Positive kernels for the spin-1 chain with Ising couplings (1/2)^(r − 1), a transverse field and short-range Ising bonds

Each site n ∈ ℤ has a spin Sₙ of length 1 (ħ = 1), and

H = Σₙ Σᵣ J(r) SˣₙSˣₙ₊ᵣ + Σₙ [−2 Sᶻₙ + 0.5 SˣₙSˣₙ₊₁],

with J(r) = (1/2)^(r − 1) for every r ≥ 1. Bound the ground-state energy per site, e, with no cut-off on the range.

Bounds are rounded outwards (lower ones down, upper ones up), and each term of a lower bound is rounded down. Gaps and percentages come from the printed numbers.

For a block of ℓ adjacent spins with total spin T, let Q(ℓ) = (Tˣ)² ≥ 0. Summed over positions, it holds each pair at distance r < ℓ with weight 2(ℓ − r), and each (Sˣₙ)² with weight ℓ. Since J = 1, 1/2, 1/4, 1/8, 1/16, 1/32, … is convex, the numbers a(ℓ) = [J(ℓ − 1) − 2J(ℓ) + J(ℓ + 1)]/2 are positive: a(4) = 1/32, a(5) = 1/64, a(6) = 1/128, a(7) = 1/256, …. Per site, the sum of a(ℓ)Q(ℓ) over ℓ ≥ 4 is ½G(0) (Sˣₙ)² + Σᵣ G(r) SˣₙSˣₙ₊ᵣ, where G equals J for r ≥ 3 and continues inwards along a straight line, G(2) = 3/8, G(1) = 1/2 and G(0) = 5/8. G is called a positive kernel because this operator is nonnegative.

Taking that operator out of H leaves J − G = 1/2 at r = 1 and 1/8 at r = 2, the short-range terms, and the self-energy −(5/16) (Sˣₙ)². This is the sum of the translates of

K = (1/2) (Sˣ₁Sˣ₂ + Sˣ₂Sˣ₃) + (1/8) Sˣ₁Sˣ₃ − (2/3) (Sᶻ₁ + Sᶻ₂ + Sᶻ₃) − (5/48) [(Sˣ₁)² + (Sˣ₂)² + (Sˣ₃)²],

and so at least K's lowest level per site. The sectors of K begin at −2.2821 for even parity of the number of steps down from all spins up and −1.997 for odd. So e ≥ −2.2821.

A matrix-product state of bond dimension 24, with blocks of over 49 spins bounded piecewise by Cauchy–Schwarz, gives e ≤ −2.139. It has ⟨Q(4)⟩ = 1.29, ⟨Q(5)⟩ = 1.54, ⟨Q(6)⟩ = 1.78, ⟨Q(7)⟩ = 2.02 and ⟨Q(12)⟩ = 3.23. Its Σ a(ℓ)⟨Q(ℓ)⟩ over 4 ≤ ℓ ≤ 49 is 0.096, which is 67% of the gap from −2.139 down to −2.2821.

Using only blocks with ℓ ≥ 6 gives G(0), …, G(4) ≈ 0.2188, 0.1875, 0.15625, 0.1250, 0.0938, so J − G ≈ 0.8125, 0.3438, 0.1250, 0.0312. Sharing each remaining term unevenly among its copies on five spins gives

K = 0.29 Sˣ₁Sˣ₂ + 0.37 Sˣ₂Sˣ₃ + 0.3725 Sˣ₃Sˣ₄ + 0.28 Sˣ₄Sˣ₅ + 0.12 Sˣ₁Sˣ₃ + 0.1038 Sˣ₂Sˣ₄ + 0.12 Sˣ₃Sˣ₅ + 0.0625 Sˣ₁Sˣ₄ + 0.0625 Sˣ₂Sˣ₅ + 0.0312 Sˣ₁Sˣ₅ − 0.88 Sᶻ₂ − 0.27 Sᶻ₃ − 0.85 Sᶻ₄ + 0.05 (Sˣ₁)² − 0.13 (Sˣ₂)² + 0.0506 (Sˣ₃)² − 0.13 (Sˣ₄)² + 0.05 (Sˣ₅)².

The sectors of K begin at −2.17623 for even parity and −2.175 for odd. So e ≥ −2.1763 − 0.0003 (rounding of the couplings) = −2.1766.

Below, couplings that fit in a cluster are bounded by minimizing over density matrices with equal left and right marginals. The longer ones are each set to their least value, −J(r), or absorbed in a kernel that equals J at those distances. It is the straight line, or an optimized one that may hold any squares of weighted sums of 25 adjacent spins. A gap is the distance to −2.139 as a fraction of |e| ≈ 2.139.

spins | ΣJ beyond the cluster | bond by bond | gap | straight line | gap | optimized | gap | its time
3 | 0.50 | −2.686 | 26% | −2.246 | 5.0% | −2.220 | 3.8% | 0.05 s
4 | 0.25 | −2.429 | 14% | −2.207 | 3.2% | −2.193 | 2.5% | 0.1 s
5 | 0.13 | −2.281 | 6.6% | −2.174 | 1.6% | −2.165 | 1.2% | 2 s

Altogether −2.165 ≤ e ≤ −2.139. The lower bound comes from the table's optimized entry for five spins, by a separate certificate that is not printed. On five spins the optimized kernel leaves a gap of 0.026, 5.5 times smaller than the 0.142 from bounding far bonds one by one. The kernels there, and the uncertified means of SˣₙSˣₙ₊ᵣ, are:

r | J | straight-line G | optimized G | mean with the optimized G | in the trial state
0 | – | 0.219 | 0.149 | – | –
1 | 1.0 | 0.188 | 0.121 | −0.190 | −0.212
2 | 0.50 | 0.156 | 0.088 | 0.027 | 0.065
3 | 0.25 | 0.125 | 0.079 | 0.027 | −0.037
4 | 0.13 | 0.094 | 0.080 | −0.190 | 0.015